Relaxation rate of a kinetically constrained spin chain

In equilibrium the sites of an infinite chain independently hold 0 or 1, with probabilities 2/5 and 3/5. Site i is redrawn at rate 1 in the surroundings 0·00, 0·01, 0·10, 0·11, 1·11 and at rate 2 in the surroundings 1·00, 1·01 (the dot is site i), and is frozen otherwise. Bound the generator's gap Δ.

All bounds are rounded outwards (lower ones down, upper ones up). The percentage width comes from the printed bounds, as does the percentage after “at least”, which is rounded down.

Minus the generator is H = Σhᵢ, where hᵢ = g(1 − average over site i), and the rate g depends on the context, which is written with a dot for that site. A site with 11 on its right is always mobile, so that string can spread to free any site, and only constants are invariant.

On 2 free sites (in parentheses) between fixed ones, the slowest blocks of H are
0(00,01,10,11)00 (and 1 more with this spectrum): [[6,−3,−3,0], [−2,5,0,−3], [−2,0,8,−6], [0,−2,−4,6]]/5, characteristic polynomial x(x − 1)(5x² − 20x + 18), eigenvalues 0, 1, (10 − √10)/5, (10 + √10)/5
0(00,01,10,11)10: [[6,−3,−3,0], [−2,5,0,−3], [−2,0,2,0], [0,−2,0,2]]/5, characteristic polynomial x(x − 1)(5x² − 10x + 2), eigenvalues 0, (5 − √15)/5, 1, (5 + √15)/5
0(00,01,10,11)11: [[6,−3,−3,0], [−2,5,0,−3], [−2,0,5,−3], [0,−2,−2,4]]/5, eigenvalues 0, 1 (×2), 2
1(00,01,10,11)00 (and 1 more with this spectrum): [[9,−3,−6,0], [−2,2,0,0], [−4,0,10,−6], [0,0,−4,4]]/5, characteristic polynomial x(25x³ − 125x² + 158x − 40), eigenvalues 0, 0.337, 1.50, 3.16
1(00,01,10,11)10: [[9,−3,−6,0], [−2,5,0,−3], [−4,0,4,0], [0,−2,0,2]]/5, characteristic polynomial x(25x³ − 100x² + 101x − 20), eigenvalues 0, 0.261, 1.21, 2.53

On 3 free sites, the slowest blocks of H are
0(000,001,010,011,100,101,110,111)00 (and 1 more with this spectrum): [[9,−3,−3,0,−3,0,0,0], [−2,8,0,−3,0,−3,0,0], [−2,0,11,−6,0,0,−3,0], [0,−2,−4,9,0,0,0,−3], [−2,0,0,0,11,−3,−6,0], [0,−2,0,0,−2,4,0,0], [0,0,−2,0,−4,0,12,−6], [0,0,0,−2,0,0,−4,6]]/5, eigenvalues 0, 0.531, 1, 1.43, 1.81, …
0(000,001,010,011,100,101,110,111)10: [[9,−3,−3,0,−3,0,0,0], [−2,8,0,−3,0,−3,0,0], [−2,0,5,0,0,0,−3,0], [0,−2,0,5,0,0,0,−3], [−2,0,0,0,11,−3,−6,0], [0,−2,0,0,−2,7,0,−3], [0,0,−2,0,−4,0,6,0], [0,0,0,−2,0,−2,0,4]]/5, characteristic polynomial x(x − 1)(625x⁶ − 6250x⁵ + 24400x⁴ − 47080x³ + 46375x² − 21130x + 3024), eigenvalues 0, 0.249, 1, 1.12, 1.25, …
1(000,001,010,011,100,101,110,111)10: [[12,−3,−3,0,−6,0,0,0], [−2,11,0,−3,0,−6,0,0], [−2,0,2,0,0,0,0,0], [0,−2,0,5,0,0,0,−3], [−4,0,0,0,13,−3,−6,0], [0,−4,0,0,−2,9,0,−3], [0,0,0,0,−4,0,4,0], [0,0,0,−2,0,−2,0,4]]/5, eigenvalues 0, 0.239, 0.379, 1.16, 1.26, …

A short certificate, checked exactly, is M = 0.47{h₁,h₂} + 0.53{h₂,h₃} + {h₁,h₃} + ΣᵢΣ_P aᵢ(P) g(P) Pᵢ ≥ 0, where h = Σg(P) P, with one projector P for each context:
context | g | a₁, a₂, a₃ | g − Σa
0·00 | 1 | −0.1, 0.7, 0.13 | 0.27
0·01 | 1 | 0.22, 0.4, 0.11 | 0.27
0·10 | 1 | −0.15, 0.3, 0.58 | 0.27
0·11 | 1 | 0.24, 0.48, 0.01 | 0.27
1·00 | 2 | 0.65, 0.75, 0.33 | 0.27
1·01 | 2 | 0.6, 0.8, 0.33 | 0.27
1·11 | 1 | 0.63, 0.1, 0 | 0.27
The anticommutators have total weight 1 at each distance up to 2, as in H², and farther terms commute and have products ≥ 0. So the translates of M add up to at most H² − 0.27H, and Δ ≥ 0.27.

Upper bounds. A test function Σₓe^(ikx)uₓ gives Δ ≤ f/S, its Dirichlet form over its variance, per site. Below, [w] is 1 where the string w occurs and 0 elsewhere. For u = [11] at k = 0, f sums probability × rate × |change|² over one direction of each move that contributes: 0(1→0)1 18/125 × 2/5 × 1; 1(1→0)0 18/125 × 4/5 × 1; 1(1→0)11 81/625 × 2/5 × 4. S is the Fourier sum of the covariances at all distances, and both come from unrounded values. The best few distinct bounds from each length of string, with k the best multiple of π/2 or π/3 for each u:
u | mean | covariance at distance 0, 1, … | k | S | f | Δ ≤
[0] | 2/5 | 6/25 | 0 | 6/25 | 822/3125 | 137/125
[01] | 6/25 | 114/625, −36/625 | π | 186/625 | 1002/3125 | 167/155
[11] | 9/25 | 144/625, 54/625 | 0 | 252/625 | 1188/3125 | 33/35
[010] | 12/125 | 0.0868, −144/15625, 216/15625 | π | 2076/15625 | 2004/15625 | 167/173
[111] | 27/125 | 0.169, 0.0829, 486/15625 | 0 | 1242/3125 | 1458/3125 | 27/23
[0101] | 36/625 | 0.0543, −0.00332, 0.0105, −0.00332 | π | 0.08857 | 0.09833 | 1.12
[01010] | 72/3125 | 0.0225, −0.000531, 0.00500, −0.000531, … | π | 0.0362 | 0.0444 | 1.23
[010101] | 216/15625 | 0.0136, −0.000191, 0.00313, −0.000191, … | π | 0.0222 | 0.0312 | 1.41
Optimizing u on 2, 3, 7, 9 sites (2, 4, 64, 256 parameters, 0.6 s) gives Δ ≤ 0.941, 0.866, 0.7900, 0.7897 at k = 0, π, 0, 0.

Lower bounds. Let εₘ be the least nonzero level of m consecutive terms with the worst fixed boundary. Terms more than 2 apart commute, so their products are ≥ 0, and ‖h‖ ≤ 2. Squaring the block and adding its translates, as Knabe did, then gives Δ ≥ (mεₘ − 2² × 2)/(m − 2), which no length below makes positive. More flexibly, a semidefinite program makes Σᵢⱼhᵢhⱼ/(m − |i − j|) − γΣhᵢ/m + Y⊗1 − 1⊗Y ≥ 0 on the block, where Y acts on the excited states of m − 1 terms, within each class of strings that they connect. Over all translates Y cancels and only distant products are missing, so H² ≥ γH and Δ ≥ γ.
m | largest matrix | εₘ ≥ | that boundary | unknowns in Y | γ | seconds
3 | 8 | 0.2393 | 1…10 | 48 | 0.533 | 0.06
4 | 16 | 0.2466 | 0…10 | 224 | 0.745 | 0.08
5 | 32 | 0.2467 | 1…10 | 960 | 0.7802 | 0.5
6 | 64 | 0.2467 | 0…10 | 3968 | 0.7882 | 15
7 | 128 | 0.2467 | 1…10 | – | not run | 0.09
8 | 256 | 0.2467 | 0…10 | – | not run | 0.4

What mattered at m = 5. Each version of that inequality is limited by a worst block state (uncertified), whose products at distance 0, 1, … add up to about the best γ, in units of its energy. With Y = 0 it has ≈0, <1, <1, 44, 56% of its energy on successive terms, whereas Y forces equal shares.
version | % of its energy in the leading contexts | products by distance | γ
Y = 0 | 0·10: 56, 1·11: 13, 1·01: 12, 0·01: 10, the rest: 9 | 1.1162, −1.0845, 0.0015, 0.0001, ≈0 | 0.0332
no products beyond distance 2 | 0·01: 29, 1·00: 24, 1·11: 21, 0·10: 10, the rest: 16 | 1.312, −0.720, 0.025 | 0.617
full | 1·11: 38, 1·00: 22, 0·01: 14, 1·01: 9, the rest: 17 | 1.313, −0.542, −0.085, 0.082, 0.013 | 0.7802

So 0.7882 ≤ Δ ≤ 0.7897, a width of 0.19% of the upper bound. The level ε₈ ≤ 0.2468, with ≈0, ≈0, ≈0, ≈0, <1, 1, 44, 55% of its energy on successive terms (averaged over its degenerate states), lies at least 68% below Δ: the ends put it inside the bulk gap.